# A lower bound from sets of anticommuting Pauli strings: one N–N π bond of azomethane with its N3–C4 bond stretched to 2.25 Å

Azomethane (C₂H₆N₂, SMILES C/N=N/C, with its heavy atoms numbered from the left), with its N3–C4 bond stretched from 1.43 to 2.25 Å. Bond lengths in Å: N2–N3 1.24. We keep 2 electrons in 2 localized RHF/6-31G orbitals, and freeze the other 30. Filled in the mean field: 1 = π(N2–N3). Empty: 2 = π*(N2–N3).

H = Σ h_pq E_pq + ½ Σ (pq|rs) (E_pq E_rs − δ_qr E_ps), where E_pq = a†_p↑ a_q↑ + a†_p↓ a_q↓. It is defined by these rounded integrals, in units of 5 millihartree, with h_pq = h_qp and (pq|rs) = (qp|rs) = (rs|pq). Any others are zero.
h11 = −203, h22 = −138, h12 = −1
(11|11) = 103, (11|22) = 108, (22|22) = 116
(12|12) = 36
(11|12) = 1, (22|12) = 1

Proved bounds are rounded outwards, and the gaps between them come from the printed numbers. Means, estimates and other approximate numbers below are rounded one at a time, so a list of them can miss its exact total in the last digit, and one that shows as zero may just be small. The bounds and gains that are used to compare choices come from unrounded coefficients, so a proof with rounded ones can differ from them. Choices that are combined are tuned again together, so their gains do not simply add.

The aim is to bound the lowest energy E with one up and one down electron from below, mainly by using which terms of H anticommute.

## Pauli strings

Give each spin orbital a qubit, and write a string as its 2 up qubits, a dot and its 2 down qubits. The Jordan–Wigner mapping turns an occupation into (1 − Z)/2, and a hop a†_p a_q + a†_q a_p into (XZ…ZX + YZ…ZY)/2, running from p to q. With fixed numbers of up and down electrons, exchanging X and Y in a half that has an even number of each, as all of ours do, leaves a string's mean unchanged, and so does exchanging the two halves, in a ground state that is even or odd under reversing all spins. So we may add up the coefficients of such equivalent strings, and later use whichever of them is convenient. Then E is the mean, in that ground state, of
−196.25 + 61.5 ZI·II − 10 IZ·II + 36 ZZ·II + 25.75 ZI·ZI + 54 ZI·IZ + 29 IZ·IZ − XX·ZI − XX·IZ + 36 XX·XX

Each string P has P² = 1, so 1 ± P = (1 ± P)²/2 is a square. Bounding every string by itself gives E ≥ −196.25 − 254.25 = −450.5.

## A trial state

H is small enough to diagonalize numerically, so we use the ground state and its energy to choose a short trial state, allowing up to nine configurations and 36 determinants in all. For an upper bound, mix these configurations, where |20⟩ means a†_1↑ a†_1↓ acting on the vacuum, and so on:
φ1 = |20⟩
φ2 = |02⟩
The determinant |20⟩ has the energy −2·203 + 103 = −303. By the Slater–Condon rules, the lower triangle of ⟨φi|H + 303|φj⟩ is
φ1: 0
φ2: 36, 143
Take ψ = 20 φ1 − 5 φ2. Then ⟨ψ|H + 303|ψ⟩ = −3625 and ⟨ψ|ψ⟩ = 425, so E ≤ −303 − 3625/425 ≤ −311.52.

## Using the numbers of electrons

A term c P wastes |c| + c ⟨P⟩, which we work out, like the later slacks and sums of squares, from unrounded means. In ψ, the strings with only Z waste about 117.9, and the others waste 21.1. But the numbers of electrons are fixed, so
M↑ = ZI·II + IZ·II
is zero. So we can add ½ (M B + B M) for any B, which is the product M B without the pairs of strings that anticommute. Each string in B adds its coefficient to all its products with a single Z, so it can reduce several of them at once. We can also subtract a product (1 ± P)(1 ± P′) of commuting strings, which is a square, and wastes little if one factor nearly vanishes in ψ. We let B have a constant, each single Z and each hop with a nonzero (pq|rr), and allow every product in which P and P′ are single Z, or are ZZ that share a Z. We expect good multiples to cancel the strings whose signs are wrong for ψ, and to leave large ones with the right sign, as the next step will need those. To find the multiples, we don't use ψ, but look ahead, and tune them for a high bound together with sets of anticommuting strings of any size, with a small penalty on the products. We keep those multiples throughout, though others may suit single strings or pairs better. With multiples that were tuned numerically, together with anticommuting sets, adding
M↑ (−25.5 II·ZI − 28.75 II·IZ + II·XX)
and subtracting
0.25(1 + ZI·II)(1 + II·ZI) + 0.25(1 + ZI·II)(1 − II·IZ) + 0.25(1 − IZ·II)(1 − II·IZ)
leaves the constant −197 and these strings.

| string | coefficient | mean in ψ |
| --- | --- | --- |
| ZI·II | 60.75 | −0.88 |
| IZ·II | −9.25 | 0.88 |
| ZZ·II | 36 | −1.00 |
| XX·XX | 36 | −0.47 |

The products waste about 0.2. Now the strings with only Z waste about 8.2 and the others 19.1, and bounding each by itself gives E ≥ −197 − 142 = −339.

## Pairs of anticommuting strings

Two strings anticommute when the number of places at which they have different letters, neither of them I, is odd. If all the strings in A = Σ c P anticommute with each other, their cross terms cancel and A² = Σ c². So for any r ≥ √(Σ c²), r + A ≥ (r + A)²/2r ≥ 0, and the whole set costs r in place of Σ |c|. We take r to be that root, rounded up. A small term x that joins a large term z then adds only about x²/2z. So we expect a string whose mean is small to do best with a partner that is large and already has the right sign. A large string can be divided among several sets, and it is best divided in proportion to the sizes of its partners.

Searching numerically through the two inequivalent pairs for the best bound, and then dropping any that add little, gives these.

| set | r | slack in ψ |
| --- | --- | --- |
| 60.75 ZI·II + 31.2 XX·XX | 68.3 | 0.01 |
| −9.25 IZ·II + 4.8 XX·XX | 10.43 | 0.01 |

That leaves, outside any set,
36 ZZ·II
whose sizes add up to 36, with a slack of about 0.00 in ψ.
Hence E ≥ −197 − 68.3 − 10.43 − 36 = −311.73.

## Result

So −311.73 ≤ E ≤ −311.52 is proved for this Hamiltonian. The window is 0.21 wide (about 1.1 millihartree). Diagonalizing in floating point gives E ≈ −311.55, which isn't part of the proof.

# The same method for 4 electrons in 4 orbitals of the cation OC=[SiH+] with its C–Si bond stretched to 2.55 Å

The cation CH₃OSi⁺ (SMILES OC=[SiH+]), with its C–Si bond stretched from 1.84 to 2.55 Å. Bond lengths in Å: O–C 1.30. We keep 4 electrons in 4 localized RHF/6-31G orbitals, and freeze the other 26. Filled in the mean field: 1 = π(O–C), 2 = s(Si). Empty: 3 = p(Si), 4 = π*(O–C). Only the repulsion integrals that round to at least 30 millihartree in size are kept, and the mean field of the others is included in h.

H = Σ h_pq E_pq + ½ Σ (pq|rs) (E_pq E_rs − δ_qr E_ps), where E_pq = a†_p↑ a_q↑ + a†_p↓ a_q↓. It is defined by these rounded integrals, in units of 10 millihartree, with h_pq = h_qp and (pq|rs) = (qp|rs) = (rs|pq). Any others are zero.
h11 = −178, h22 = −146, h33 = −117, h44 = −126, h12 = −1, h14 = −13, h24 = −3
(11|11) = 66, (11|22) = 16, (11|33) = 15, (11|44) = 45, (22|22) = 46, (22|33) = 37, (22|44) = 20, (33|33) = 38, (33|44) = 19, (44|44) = 57
(14|14) = 11, (23|23) = 7
(11|14) = 13, (22|24) = 3, (44|14) = −5, (44|24) = −3

The aim is to bound the lowest energy E with two up and two down electrons from below, mainly by using which terms of H anticommute.

## Pauli strings

Give each spin orbital a qubit, and write a string as its 4 up qubits, a dot and its 4 down qubits. With fixed numbers of up and down electrons, exchanging X and Y in a half that has an even number of each, as all of ours do, leaves a string's mean unchanged, and so does exchanging the two halves, in a ground state that is even or odd under reversing all spins. So we may add up the coefficients of such equivalent strings, and later use whichever of them is convenient. Then E is the mean, in that ground state, of
−372.25 + 74.5 ZIII·IIII + 53.5 IZII·IIII + 30.5 IIZI·IIII + 19 IIIZ·IIII + 8 ZZII·IIII + 7.5 ZIZI·IIII + 17 ZIIZ·IIII + 16.5 ZIII·ZIII + 8 ZIII·IZII + 7.5 ZIII·IIZI + 22.5 ZIII·IIIZ + 15 IZZI·IIII + 10 IZIZ·IIII + 11.5 IZII·IZII + 18.5 IZII·IIZI + 10 IZII·IIIZ + 9.5 IIZZ·IIII + 9.5 IIZI·IIZI + 9.5 IIZI·IIIZ + 14.25 IIIZ·IIIZ − 2 XXII·IIII − 18 XZZX·IIII − 13 XZZX·ZIII + 5 XZZX·IIIZ − 6 IXZX·IIII − 3 IXZX·IZII + 3 IXZX·IIIZ + 11 XZZX·XZZX + 7 IXXI·IXXI

Bounding every string by itself gives E ≥ −372.25 − 440.25 = −812.5.

## A trial state

H is small enough to diagonalize numerically, so we use the ground state and its energy to choose a short trial state, allowing up to nine configurations and 36 determinants in all. For an upper bound, mix these configurations, where |2200⟩ means a†_1↑ a†_1↓ a†_2↑ a†_2↓ acting on the vacuum, and so on:
φ1 = |2200⟩
φ2 = |0202⟩
φ3 = |2020⟩
The determinant |2200⟩ has the energy −2·178 − 2·146 + 66 + 46 + 4·16 = −472. By the Slater–Condon rules, the lower triangle of ⟨φi|H + 472|φj⟩ is
φ1: 0
φ2: 11, 111
φ3: 7, 0, 46
Take ψ = 20 φ1 − 2 φ2 − 3 φ3. Then ⟨ψ|H + 472|ψ⟩ = −862 and ⟨ψ|ψ⟩ = 413, so E ≤ −472 − 862/413 ≤ −474.08.

## Using the numbers of electrons

A term c P wastes |c| + c ⟨P⟩, which we work out, like the later slacks and sums of squares, from unrounded means. In ψ, the strings with only Z waste about 274.6, and the others waste 63.8. But the numbers of electrons are fixed, so
M↑ = ZIII·IIII + IZII·IIII + IIZI·IIII + IIIZ·IIII
is zero. So we can add ½ (M B + B M) for any B, which is the product M B without the pairs of strings that anticommute. With multiples that were tuned numerically, together with anticommuting sets, adding
M↑ (−36 − ZIII·IIII − 7 IZII·IIII − 6.5 IIZI·IIII − 3 IIIZ·IIII − 1.25 IIII·ZIII − 8.75 IIII·IZII − 8.25 IIII·IIZI − 1.25 IIII·IIIZ)
and subtracting
15.25(1 + ZIII·IIII)(1 + IIII·ZIII) + 2(1 + ZIII·IIII)(1 − IIII·IIZI) + 1.25(1 + IZII·IIII)(1 + IIII·IZII) + 1.25(1 − IIZI·IIII)(1 − IIII·IIZI) + 13(1 + ZIIZ·IIII)(1 + ZIII·IIIZ) + 1.5(1 + IZZI·IIII)(1 + IZII·IZII)
leaves the constant −424 and these strings.

| string | coefficient | mean in ψ |
| --- | --- | --- |
| ZIII·IIII | 6 | −0.98 |
| IZII·IIII | 15 | −0.96 |
| IIZI·IIII | −1 | 0.96 |
| IIIZ·IIII | −17 | 0.98 |
| ZIII·IZII | −2 | 0.94 |
| ZIII·IIIZ | 7 | −1.00 |
| XXII·IIII | −2 | 0.00 |
| XZZX·IIII | −18 | 0.00 |
| XZZX·ZIII | −13 | 0.00 |
| XZZX·IIIZ | 5 | 0.00 |
| IXZX·IIII | −6 | 0.00 |
| IXZX·IZII | −3 | 0.00 |
| IXZX·IIIZ | 3 | 0.00 |
| XZZX·XZZX | 11 | −0.19 |
| IXXI·IXXI | 7 | −0.29 |

The products waste about 0.8. Now the strings with only Z waste about 1.3 and the others 63.8, and bounding each by itself gives E ≥ −424 − 116 = −540.

## Pairs of anticommuting strings

Searching numerically through the 63 inequivalent pairs for the best bound, and then dropping any that add little, gives these.

| set | r | slack in ψ |
| --- | --- | --- |
| 2.8 IZII·IIII − 2 XXII·IIII | 3.45 | 0.77 |
| −3.5 IIIZ·IIII − 3.5 XZZX·IIII | 4.95 | 1.52 |
| 7 ZIII·IIIZ − 7 XZZX·IIII | 9.9 | 2.90 |
| −3.5 IIIZ·IIII − 3.5 XZZX·ZIII | 4.95 | 1.52 |
| −2 ZIII·IZII − 2 XZZX·ZIII | 2.83 | 0.96 |
| −5 IIIZ·IIII + 5 XZZX·IIIZ | 7.08 | 2.18 |
| 4.2 IZII·IIII − 3 IYZY·IZII | 5.17 | 1.15 |
| 4.2 IZII·IIII + 3 IYZY·IIIZ | 5.17 | 1.15 |
| −7.5 XZZX·IIII − 7.5 ZIII·XZZX | 10.61 | 10.61 |
| 6 ZIII·IIII + 6 XZZX·XZZX | 8.49 | 1.44 |
| −5 IIIZ·IIII + 5 XZZX·XZZX | 7.08 | 1.21 |
| 3.8 IZII·IIII + 2.7 IYYI·IXXI | 4.67 | 0.25 |
| −6 IYZY·IIII + 4.3 IYYI·IXXI | 7.39 | 6.14 |

That leaves, outside any set,
−IIZI·IIII
whose sizes add up to 1, with a slack of about 0.04 in ψ.
Hence E ≥ −424 − 3.45 − 4.95 − 9.9 − 4.95 − 2.83 − 7.08 − 5.17 − 5.17 − 10.61 − 8.49 − 7.08 − 4.67 − 7.39 − 1 = −506.74.

## Larger sets

The same square shows that the means of anticommuting strings obey the uncertainty relation Σ ⟨P⟩² ≤ 1. The bound above, with its best shares, would be reached if each string had the mean −c/r of its set, or ±1 outside any set. A larger set can help only if those means break the relation. Repeat the numerical search, with sets of any size. Its result includes seven larger sets. The table has the three with the largest r, and for comparison four random sets, cut to their three largest strings. The last column is what each would add alone to the pairs' bound (computed, not proved).

| source | strings | means that reach the bound | their sum of squares | the same sum in ψ | gain |
| --- | --- | --- | --- | --- | --- |
| the search | IZII·IIII, XXII·IIII, IYZY·IIIZ, IYYI·IXXI | −0.81, 0.58, −0.58, −0.58 | 1.68 | 1.00 | 1.9 |
| the search | IIIZ·IIII, XZZX·ZIII, IXZX·IIII, XZZX·XZZX | 0.71, 0.71, 0.81, −0.71 | 2.16 | 1.00 | 6.2 |
| the search | IIIZ·IIII, XZZX·IIII, IXZX·IZII | 0.71, 0.71, 0.58 | 1.34 | 0.96 | 1.0 |
| random | ZIII·IIII, XXII·IIII, XZZX·IIII | −0.71, 0.58, 0.71 | 1.34 | 0.96 | 0.8 |
| random | ZIII·IIIZ, XZZX·IIIZ, IZII·IXZX | −0.71, −0.71, 0.58 | 1.34 | 1.00 | 1.0 |
| random | ZIII·IIIZ, IIIZ·XZZX, IZII·IXZX | −0.71, −0.71, 0.58 | 1.34 | 1.00 | 1.0 |
| random | XZZX·IIIZ, IZII·IXZX, XZZX·XZZX | −0.71, 0.58, −0.71 | 1.34 | 0.04 | 1.0 |

In full, that search gives these sets.

| set | r | slack in ψ |
| --- | --- | --- |
| −7.7 IIIZ·IIII − 8.2 XZZX·IIII − 3 IXZX·IZII | 11.65 | 4.10 |
| 2.4 ZIII·IIIZ + 2 XZZX·IIIZ − 3.4 IIII·XZZX − 1.6 IIII·IXZX | 4.89 | 2.49 |
| 4.6 ZIII·IIIZ − 6.4 XZZX·IIII − 4.6 ZIII·XZZX + IIIZ·IXZX | 9.19 | 4.59 |
| 6 ZIII·IIII − 0.6 XXII·IIII + 3 XZZX·IIIZ + 3.4 XZZX·XZZX | 7.55 | 1.01 |
| −9.3 IIIZ·IIII − 7 XZZX·ZIII − 4.4 IXZX·IIII + 6.4 XZZX·XZZX | 14 | 3.64 |
| −2 ZIII·IZII − 1.4 XZZX·ZIII − 0.2 IIII·XXII + 0.3 IIIZ·IYZY + 1.2 XZZX·XZZX | 2.75 | 0.64 |
| 15 IZII·IIII − 1.2 XXII·IIII + 1.7 IYZY·IIIZ + 7 IYYI·IXXI | 16.69 | 0.31 |

That leaves, outside any set,
−IIZI·IIII
whose sizes add up to 1, with a slack of about 0.04 in ψ.
Hence E ≥ −424 − 11.65 − 4.89 − 9.19 − 7.55 − 14 − 2.75 − 16.69 − 1 = −491.72.

## Result

So −491.72 ≤ E ≤ −474.08 is proved for this Hamiltonian. The window is 17.64 wide (about 176 millihartree). Diagonalizing in floating point gives E ≈ −474.26, which isn't part of the proof.

# The same method for 4 electrons in 4 orbitals of the cation OC=[SiH+] with its C–Si bond stretched to 3.65 Å

The cation CH₃OSi⁺ (SMILES OC=[SiH+]), with its C–Si bond stretched from 1.84 to 3.65 Å. Bond lengths in Å: O–C 1.30. We keep 4 electrons in 4 localized RHF/6-31G orbitals, and freeze the other 26. Filled in the mean field: 1 = π(O–C), 2 = s(Si). Empty: 3 = p(Si), 4 = π*(O–C). Only the repulsion integrals that round to at least 30 millihartree in size are kept, and the mean field of the others is included in h.

H = Σ h_pq E_pq + ½ Σ (pq|rs) (E_pq E_rs − δ_qr E_ps), where E_pq = a†_p↑ a_q↑ + a†_p↓ a_q↓. It is defined by these rounded integrals, in units of 10 millihartree, with h_pq = h_qp and (pq|rs) = (qp|rs) = (rs|pq). Any others are zero.
h11 = −165, h22 = −144, h33 = −114, h44 = −106, h14 = −13
(11|11) = 67, (11|22) = 12, (11|33) = 12, (11|44) = 44, (22|22) = 46, (22|33) = 37, (22|44) = 15, (33|33) = 37, (33|44) = 14, (44|44) = 57
(14|14) = 10, (23|23) = 7
(11|14) = 13, (44|14) = −5

The aim is to bound the lowest energy E with two up and two down electrons from below, mainly by using which terms of H anticommute.

## Pauli strings

Give each spin orbital a qubit, and write a string as its 4 up qubits, a dot and its 4 down qubits. With fixed numbers of up and down electrons, exchanging X and Y in a half that has an even number of each, as all of ours do, leaves a string's mean unchanged, and so does exchanging the two halves, in a ground state that is even or odd under reversing all spins. So we may add up the coefficients of such equivalent strings, and later use whichever of them is convenient. Then E is the mean, in that ground state, of
−351.75 + 68.5 ZIII·IIII + 60.5 IZII·IIII + 36 IIZI·IIII + 9.5 IIIZ·IIII + 6 ZZII·IIII + 6 ZIZI·IIII + 17 ZIIZ·IIII + 16.75 ZIII·ZIII + 6 ZIII·IZII + 6 ZIII·IIZI + 22 ZIII·IIIZ + 15 IZZI·IIII + 7.5 IZIZ·IIII + 11.5 IZII·IZII + 18.5 IZII·IIZI + 7.5 IZII·IIIZ + 7 IIZZ·IIII + 9.25 IIZI·IIZI + 7 IIZI·IIIZ + 14.25 IIIZ·IIIZ − 18 XZZX·IIII − 13 XZZX·ZIII + 5 XZZX·IIIZ + 10 XZZX·XZZX + 7 IXXI·IXXI

Bounding every string by itself gives E ≥ −351.75 − 404.75 = −756.5.

## A trial state

H is small enough to diagonalize numerically, so we use the ground state and its energy to choose a short trial state, allowing up to nine configurations and 36 determinants in all. For an upper bound, mix these configurations, where |2200⟩ means a†_1↑ a†_1↓ a†_2↑ a†_2↓ acting on the vacuum, and so on:
φ1 = |2200⟩
φ2 = |2020⟩
φ3 = |0202⟩
The determinant |2200⟩ has the energy −2·165 − 2·144 + 67 + 46 + 4·12 = −457. By the Slater–Condon rules, the lower triangle of ⟨φi|H + 457|φj⟩ is
φ1: 0
φ2: 7, 51
φ3: 10, 0, 120
Take ψ = 50 φ1 − 7 φ2 − 4 φ3. Then ⟨ψ|H + 457|ψ⟩ = −4481 and ⟨ψ|ψ⟩ = 2565, so E ≤ −457 − 4481/2565 ≤ −458.74.

## Using the numbers of electrons

A term c P wastes |c| + c ⟨P⟩, which we work out, like the later slacks and sums of squares, from unrounded means. In ψ, the strings with only Z waste about 248.2, and the others waste 49.5. But the numbers of electrons are fixed, so
M↑ = ZIII·IIII + IZII·IIII + IIZI·IIII + IIIZ·IIII
is zero. So we can add ½ (M B + B M) for any B, which is the product M B without the pairs of strings that anticommute. With multiples that were tuned numerically, together with anticommuting sets, adding
M↑ (−36 − 3.25 ZIII·IIII − 2.75 IZII·IIII − 2.5 IIZI·IIII − 4.5 IIIZ·IIII − 2 IIII·ZIII − 4.5 IIII·IZII − 4 IIII·IIZI − 3.75 IIII·IIIZ)
and subtracting
9.75(1 + ZIII·IIII)(1 + IIII·ZIII) + 2.25(1 + IZII·IIII)(1 + IIII·IZII) + 0.75(1 + IZII·IIII)(1 − IIII·IIIZ) + 6.5(1 − IIIZ·IIII)(1 − IIII·IIIZ) + 4.75(1 + ZIIZ·IIII)(1 + ZIII·ZIII) + 4.25(1 + ZIIZ·IIII)(1 + ZIII·IIIZ) + 4.75(1 + IZZI·IIII)(1 + IZII·IZII) + 5.25(1 + IZZI·IIII)(1 + IZII·IIZI)
leaves the constant −403 and these strings.

| string | coefficient | mean in ψ |
| --- | --- | --- |
| ZIII·IIII | 13 | −0.99 |
| IZII·IIII | 19.25 | −0.96 |
| IIIZ·IIII | −12.75 | 0.99 |
| ZIZI·IIII | 0.25 | −0.95 |
| ZIIZ·IIII | 0.25 | −1.00 |
| ZIII·ZIII | 0.25 | 1.00 |
| ZIII·IZII | −0.5 | 0.95 |
| ZIII·IIIZ | 7.25 | −1.00 |
| IZZI·IIII | −0.25 | −1.00 |
| IZIZ·IIII | 0.25 | −0.95 |
| IIZI·IIIZ | −0.75 | 0.95 |
| IIIZ·IIIZ | −0.25 | 1.00 |
| XZZX·IIII | −18 | 0.00 |
| XZZX·ZIII | −13 | 0.00 |
| XZZX·IIIZ | 5 | 0.00 |
| XZZX·XZZX | 10 | −0.16 |
| IXXI·IXXI | 7 | −0.27 |

The products waste about 0.6. Now the strings with only Z waste about 2.1 and the others 49.5, and bounding each by itself gives E ≥ −403 − 108 = −511.

## Pairs of anticommuting strings

Searching numerically through the 42 inequivalent pairs for the best bound, and then dropping any that add little, gives these.

| set | r | slack in ψ |
| --- | --- | --- |
| −12.75 IIIZ·IIII − 12.9 XZZX·IIII | 18.14 | 5.55 |
| 3.9 ZIII·IIII − 4.2 XZZX·ZIII | 5.74 | 1.89 |
| 7.25 ZIII·IIIZ − 8 ZIII·XZZX | 10.8 | 3.55 |
| −0.75 IIZI·IIIZ − 0.8 ZIII·XZZX | 1.1 | 0.39 |
| −5.1 XZZX·IIII + 5 IIIZ·XZZX | 7.15 | 7.15 |
| 9.1 ZIII·IIII + 10 XZZX·XZZX | 13.53 | 2.98 |
| 19.25 IZII·IIII + 7 IXXI·IXXI | 20.49 | 0.07 |

That leaves, outside any set,
0.25 ZIZI·IIII + 0.25 ZIIZ·IIII + 0.25 ZIII·ZIII − 0.5 ZIII·IZII − 0.25 IZZI·IIII + 0.25 IZIZ·IIII − 0.25 IIIZ·IIIZ
whose sizes add up to 2, with a slack of about 1.05 in ψ.
Hence E ≥ −403 − 18.14 − 5.74 − 10.8 − 1.1 − 7.15 − 13.53 − 20.49 − 2 = −481.95.

## Larger sets

Repeat the numerical search, with sets of any size. Its result includes four larger sets. The table has the three with the largest r, and for comparison four random sets, cut to their three largest strings. The last column is what each would add alone to the pairs' bound (computed, not proved).

| source | strings | means that reach the bound | their sum of squares | the same sum in ψ | gain |
| --- | --- | --- | --- | --- | --- |
| the search | IIIZ·IIII, XZZX·ZIII, XZZX·XZZX | 0.70, 0.74, −0.74 | 1.58 | 1.00 | 1.0 |
| the search | ZIII·IIIZ, XZZX·IIII, IIIZ·XZZX | −0.67, 0.71, −0.70 | 1.45 | 1.00 | 1.6 |
| the search | ZIII·IIII, XZZX·ZIII, XZZX·XZZX | −0.67, 0.74, −0.74 | 1.55 | 1.00 | 3.5 |
| random | ZIII·ZIII, XZZX·IIII, ZIII·XZZX | −1.00, 0.71, 0.74 | 2.05 | 1.00 | 0.3 |
| random | ZIII·IZII, XZZX·IIIZ, XZZX·XZZX | 1.00, −0.70, −0.74 | 2.04 | 0.93 | 0.4 |
| random | ZIII·IIIZ, XZZX·IIII, ZIII·XZZX | −0.67, 0.71, 0.74 | 1.51 | 1.00 | 2.4 |
| random | IZIZ·IIII, XZZX·IIIZ, XZZX·XZZX | −1.00, −0.70, −0.74 | 2.04 | 0.93 | 0.2 |

In full, that search gives these sets.

| set | r | slack in ψ |
| --- | --- | --- |
| 9.2 ZIII·IIII − 8.3 XZZX·IIII | 12.4 | 3.31 |
| −0.75 IIZI·IIIZ − 0.7 IIII·XZZX | 1.03 | 0.32 |
| 1.9 ZIII·IIIZ − 2.3 XZZX·IIII − 1.7 ZIII·XZZX | 3.44 | 1.54 |
| 5.35 ZIII·IIIZ − 6.7 XZZX·IIII + 5 IIIZ·XZZX | 9.93 | 4.58 |
| 3.8 ZIII·IIII − 2.6 XZZX·ZIII + 2.3 XZZX·XZZX | 5.15 | 1.04 |
| −12.75 IIIZ·IIII − 8.7 XZZX·ZIII + 7.7 XZZX·XZZX | 17.25 | 3.46 |
| 19.25 IZII·IIII + 7 IXXI·IXXI | 20.49 | 0.07 |

That leaves, outside any set,
0.25 ZIZI·IIII + 0.25 ZIIZ·IIII + 0.25 ZIII·ZIII − 0.5 ZIII·IZII − 0.25 IZZI·IIII + 0.25 IZIZ·IIII − 0.25 IIIZ·IIIZ
whose sizes add up to 2, with a slack of about 1.05 in ψ.
Hence E ≥ −403 − 12.4 − 1.03 − 3.44 − 9.93 − 5.15 − 17.25 − 20.49 − 2 = −474.69.

## Result

So −474.69 ≤ E ≤ −458.74 is proved for this Hamiltonian. The window is 15.95 wide (about 160 millihartree). Diagonalizing in floating point gives E ≈ −458.86, which isn't part of the proof.